Testing a bound from the variance for a quadratic-plus-sextic potential in two dimensions

(a) A particle in two dimensions has H = −∇² + V with V = r⁶/4 − r² (ħ²/2m = 1). E₀ is its lowest energy with angular momentum ℓ = 1. Writing ψ = re^(iθ)f(r) makes f a radial function in 4 dimensions, with ∇²f = f″ + 3f′/r and weight r³. The state f = (1 − r²/2)φ with φ = e^(−r²) has mean energy η and variance σ². Let C = η − σ. Prove or refute the claim E₀ ≥ C.
(b) As in (a), with V = r⁶ − r², f = (1 − r²)φ and φ = e^(−3r²/2).

Bounds are rounded outwards (lower ones down, upper ones up), and in the proof C is rounded towards E₀. Gaps and percentages come from the rounded numbers as printed.

(a) For f = (1 − r²/2)φ with φ = e^(−r²), (H − 8)f = (−r⁸/8 + r⁶/4 + 5r⁴/2 − 9r² + 4)φ. Averaging over the normalized φ², ⟨rⁿ⁺²⟩/⟨rⁿ⟩ = (n + 4)/4, so ⟨r²⟩ = 1, ⟨r⁴⟩ = 3/2, ⟨r⁶⟩ = 3, ⟨r⁸⟩ = 15/2, ⟨r¹⁰⟩ = 45/2, ⟨r¹²⟩ = 315/4, ⟨r¹⁴⟩ = 315 and ⟨r¹⁶⟩ = 2835/2. Then
  ‖f‖² = ⟨r⁴/4 − r² + 1⟩ = 3/8 − 1 + 1 = 3/8
  (f, (H − 8)f) = ⟨r¹⁰/16 − r⁸/4 − r⁶ + 7r⁴ − 11r² + 4⟩ = 45/32 − 15/8 − 3 + 21/2 − 11 + 4 = 1/32
  ‖(H − 8)f‖² = ⟨r¹⁶/64 − r¹⁴/16 − 9r¹²/16 + 7r¹⁰/2 + 3r⁸/4 − 43r⁶ + 101r⁴ − 72r² + 16⟩ = 2835/128 − 315/16 − 2835/64 + 315/4 + 45/8 − 129 + 303/2 − 72 + 16 = 1157/128
so η = 8 + (1/32)/(3/8) = 97/12 and σ² = (1157/128)/(3/8) − (1/12)² = 1735/72. So C = 97/12 − √(1735/72) = 97/12 − √3470/12 > 3.174. Some point of the spectrum lies within σ of η, but it need not be the lowest.

Take f = (1 + r² + r⁴)φ with φ = e^(−3r²/2), so that f′/φ = −3r⁵ + r³ − r. Averaging over the normalized φ², ⟨rⁿ⁺²⟩/⟨rⁿ⟩ = (n + 4)/6, so ⟨r²⟩ = 2/3, ⟨r⁴⟩ = 2/3, ⟨r⁶⟩ = 8/9, ⟨r⁸⟩ = 40/27, ⟨r¹⁰⟩ = 80/27, ⟨r¹²⟩ = 560/81 and ⟨r¹⁴⟩ = 4480/243. Then
  norm = ⟨r⁸ + 2r⁶ + 3r⁴ + 2r² + 1⟩ = 40/27 + 16/9 + 2 + 4/3 + 1 = 205/27
  kinetic = ⟨9r¹⁰ − 6r⁸ + 7r⁶ − 2r⁴ + r²⟩ = 80/3 − 80/9 + 56/9 − 4/3 + 2/3 = 70/3
  potential = ⟨r¹⁴/4 + r¹²/2 − r¹⁰/4 − 3r⁸/2 − 11r⁶/4 − 2r⁴ − r²⟩ = 1120/243 + 280/81 − 20/27 − 20/9 − 22/9 − 4/3 − 2/3 = 160/243
and E₀ ≤ (70/3 + 160/243)/(205/27) = 1166/369 < 3.160. That is less than C, so the claim is false.

A valid lower bound. For real W(r), integrating ‖f′ + Wf‖² by parts gives H = A†A + U, with A = d/dr + W and U = V + div W − W², where div W = W′ + 3W/r (it is enough to treat f that vanish near r = 0). As A†A ≥ 0, E₀ ≥ inf U, and a number lies under U if the difference can be written with no negative term. With W = br³ + ar, U = (1/4 − b²)r⁶ − 2abr⁴ + (−a² + 6b − 1)r² + 4a, and inf U is largest near a = 0.749 and b = 0.349. For W = r³/3 + 3r/4,
  div W = 2r² + 3 and W² = r⁶/9 + r⁴/2 + 9r²/16
  U = 5r⁶/36 − r⁴/2 + 7r²/16 + 3
  U − 119/40 = 5r⁶/36 − r⁴/2 + 7r²/16 + 1/40 = (5/36)r²(r² − 11/6)² + (1/108)(r² − 19/12)² + 139/77760 ≥ 0
so E₀ ≥ 119/40 = 2.975.

So 2.975 ≤ E₀ ≤ 3.160, a gap of 4.7% of the height above the bottom of the well (3.91). Numerically (uncertified) E₀ ≈ 3.1432. On the same scale the lower bound misses it by 4.3%, and the upper by 0.43%. C ≈ 3.1744 lies above the numerical E₀ by 0.80% of that scale. The next level in this sector is near 11.1, against η ≈ 8.08.

(b) For f = (1 − r²)φ with φ = e^(−3r²/2), (H − 16)f = (−r⁸ + r⁶ + 10r⁴ − 18r² + 4)φ. Averaging over the normalized φ², ⟨rⁿ⁺²⟩/⟨rⁿ⟩ = (n + 4)/6, so ⟨r²⟩ = 2/3, ⟨r⁴⟩ = 2/3, ⟨r⁶⟩ = 8/9, ⟨r⁸⟩ = 40/27, ⟨r¹⁰⟩ = 80/27, ⟨r¹²⟩ = 560/81, ⟨r¹⁴⟩ = 4480/243 and ⟨r¹⁶⟩ = 4480/81. Then
  ‖f‖² = ⟨r⁴ − 2r² + 1⟩ = 2/3 − 4/3 + 1 = 1/3
  (f, (H − 16)f) = ⟨r¹⁰ − 2r⁸ − 9r⁶ + 28r⁴ − 22r² + 4⟩ = 80/27 − 80/27 − 8 + 56/3 − 44/3 + 4 = 0
  ‖(H − 16)f‖² = ⟨r¹⁶ − 2r¹⁴ − 19r¹² + 56r¹⁰ + 56r⁸ − 352r⁶ + 404r⁴ − 144r² + 16⟩ = 4480/81 − 8960/243 − 10640/81 + 4480/27 + 2240/27 − 2816/9 + 808/3 − 96 + 16 = 3016/243
so η = 16 and σ² = (3016/243)/(1/3) = 3016/81. So C = 16 − √(3016/81) = 16 − 2√754/9 > 9.89.

The state f = e^(−ar²/2) has ⟨rⁿ⁺²⟩/⟨rⁿ⟩ = (n + 4)/(2a), and kinetic energy 2a. So ⟨H⟩ = 2a + 24/a³ − 2/a, which has a minimum near a = 2.35, and a = 5/2 gives E₀ ≤ 5 + 192/125 − 4/5 = 717/125 < 5.74. That is less than C, so the claim is false.

A valid lower bound. With W = br³ + ar, U = (1 − b²)r⁶ − 2abr⁴ + (−a² + 6b − 1)r² + 4a, and inf U is largest near a = 1.29 and b = 0.635. For W = 3r³/5 + 13r/10,
  div W = 18r²/5 + 26/5 and W² = 9r⁶/25 + 39r⁴/25 + 169r²/100
  U = 16r⁶/25 − 39r⁴/25 + 91r²/100 + 26/5
  U − 411/80 = 16r⁶/25 − 39r⁴/25 + 91r²/100 + 1/16 = (r² − 5/4)²(16r²/25 + 1/25) + r²/100 ≥ 0
so E₀ ≥ 411/80 > 5.13.

So 5.13 ≤ E₀ ≤ 5.74, a gap of 11% of the height above the bottom of the well (5.78). Numerically (uncertified) E₀ ≈ 5.398. On the same scale the lower bound misses it by 4.6%, and the upper by 5.9%. C ≈ 9.898 lies above the numerical E₀ by 78% of that scale. The next level in this sector is near 16.9, against η ≈ 16.0.